Relaxation rate of a birth–death process with self-repressed production

A count n = 0, 1, 2, … rises by one at rate b(n) = 6n + 20/(n + 1) (division + self-repressed production) and falls by one at rate d(n) = 2n + 0.2n(n − 1)(n − 2) (decay + three-body loss). Bound the generator's gap Δ, with no cut-off on n.

Bounds are rounded outwards (lower ones down, upper ones up), and the constant B in Hardy's inequality is rounded up. Percentages come from the printed bounds.

For any observable f, the differences f(n+1) − f(n) decay under a tridiagonal matrix whose row n is −d(n), a(n) = b(n) + d(n+1), −b(n+1). Constants drop out, so its lowest level is Δ. A positive trial vector with successive ratios v(n) gives Chen's Barta-type bound Δ ≥ inf κ(n), κ = a(n) − d(n)/v(n−1) − b(n+1)v(n).
With v = 1, κ = (3n⁴ + 6n³ − 23n² − 66n + 60)/[5(n + 1)(n + 2)], and runs 6, −2/3, −17/15, 0.6, 58/15, 178/21, …. Its least value is at n = 2, and gives no bound.

From π(n+1)/π(n) = b(n)/d(n+1), the equilibrium π runs 0.00092, 0.0092, 0.037, 0.096, 0.172, 0.219, 0.203, 0.141, 0.075, 0.032, 0.011, 0.0031, …, with median 5. Hardy's inequality gives Δ ≥ 1/(4B), where B is the largest product of a tail's probability and the resistance Σ1/(πb) between it and the median. From the unrounded π, the largest on each side are 0.04713 × 2.110 for n ≤ 2 and 0.2628 × 0.2637 for n ≥ 7. So Δ ≥ 1/(4 × 0.0995) ≥ 2.51.

To force κ ≥ x, take p(n) = b(n+1)v(n) from the pivots p(n) = a(n) − x − b(n)d(n)/p(n−1):
n | b | d | a | p at x = 7, rounded down | at 7.1, up
0 | 20 | 0 | 22 | 15 | 14.9
1 | 16 | 2 | 20 | 10.86 | 10.76
2 | 56/3 | 4 | 388/15 | 11.99 | 11.83
3 | 23 | 7.2 | 35.8 | 14.98 | 14.71
4 | 28 | 12.8 | 50 | 19.07 | 18.54
5 | 100/3 | 22 | 208/3 | 23.87 | 22.68
6 | 272/7 | 36 | 664/7 | 29.25 | 26.08
7 | 44.5 | 56 | 127.7 | 35.5 | 25.05
8 | 452/9 | 83.2 | 7606/45 | 44.31 | −4.883
9 | 56 | 118.8 | 220 | 62.85 | –
10 | 680/11 | 164 | 3100/11 | – | –
As p(9) ≥ b(10), continue with v = 1. Then κ(10 + j) − 7 ≥ (3j⁴ + 126j³ + 1922j² + 12469j + 28480)/[5(j + 11)(j + 12)] ≥ 0, so Δ ≥ 7. The pivot −4.883 shows that a finite block has a level at or below 7.1, so Δ ≤ 7.1.

The same two tests, with x optimized:
pivots kept | tail v | Δ ≥ | Δ ≤ | width over the best upper bound | seconds
2 | 1 | none | 15.3 | – | 0.1
4 | 1 | 0.152 | 9.75 | 137% | 0.1
6 | 1 | 4.53 | 7.92 | 48% | 0.1
8 | 1 | 6.77 | 7.22 | 6.4% | 0.1
10 | 1 | 7.006 | 7.040 | 0.48% | 0.1
12 | 1 | 7.01855 | 7.0201 | 0.022% | 0.1
14 | 1 | 7.01897 | 7.01902 | <0.001% | 0.1

So 7.01897 ≤ Δ ≤ 7.01902, a width of under 0.001% of the upper bound. Hardy reaches 36% of that bound. The test function n has ⟨b⟩/Var n ≈ 35.8/3.28, about 1.56 times that bound (uncertified).